Onsager's bound for 18 line charges in a round harmonic trap

18 classical line charges (or point vortices) move in a plane: 4 of kind A (charge q = 3, stiffness s = 1), 2 of kind B (charge q = 1, stiffness s = 2) and 12 of kind C (charge q = 1, stiffness s = 4). A pair at distance r has the energy −qq′ ln r, and the trap gives each particle qsρ²/2, where ρ is its distance from the centre. Enclose the lowest energy E₀.

Bounds are rounded outwards (lower ones down, upper ones up). Percentage gaps come from the printed bounds.

Onsager's idea is to smear each charge over a disc of radius a. By Newton's theorem that can only lower the repulsions, and it adds the self-energy q²(1/8 − ½ ln a). The result is a charged fluid, whose energy is convex in its density, so it can't lie below the fluid's equilibrium.

The fluid. A layer that encloses the charge y balances at ρ² = y/s, and adds (y/2)(1 − ln(y/s)) per unit charge, whose integral is y²(3/8 − ¼ ln(y/s)). Stiffer kinds lie inside, with empty gaps between them.
kind | y | ρ | energy
C | 0 to 12 | 0 to 1.732 | 14.45
B | 12 to 14 | 2.449 to 2.646 | −11.35
A | 14 to 26 | 3.742 to 5.099 | −241.30
The total is −238.20.

Smearing also raises a particle's trap energy by (1/4)qsa². The two costs are least at a² = q/s, when the disc has the fluid's density, and then total q²(3/8 − ½ ln a). The table uses the unrounded a.
kind | a | cost each | cost in all
A | 1.7321 | 0.90312 | 3.61
B | 0.7071 | 0.54829 | 1.10
C | 0.5 | 0.72157 | 8.66
Subtracting 13.37 gives E₀ ≥ −251.57.

The best of 300 numerical descents gives −251.57 ≤ E₀ ≤ −244.23. Its particles lie at these ρ:
kind | fluid | crystal | 2a | median distance to the nearest particle of any kind
A | 3.74–5.10 | 4 at 4.23–4.29 | 3.46 | 2.92
B | 2.45–2.65 | 2 at 2.68 | 1.41 | 1.52
C | 0.00–1.73 | 3 at 0.46–0.55, 9 at 1.20–1.42 | 1.00 | 0.89

Overlapping discs account for 0.1% of the gap (uncertified, from unrounded values): 18 CC pairs within 1.00, the closest at 0.87. The rest is the smeared crystal's energy above the fluid's. Relative to Σq² = 50, the gap is 15%. Other shapes, each at its best size, do no better:
smearing | lower bound | gap
hollow rings | −253.99 | 20%
Gaussian clouds | −252.54 | 17%
discs of one radius, 0.884 | −260.1 | 32%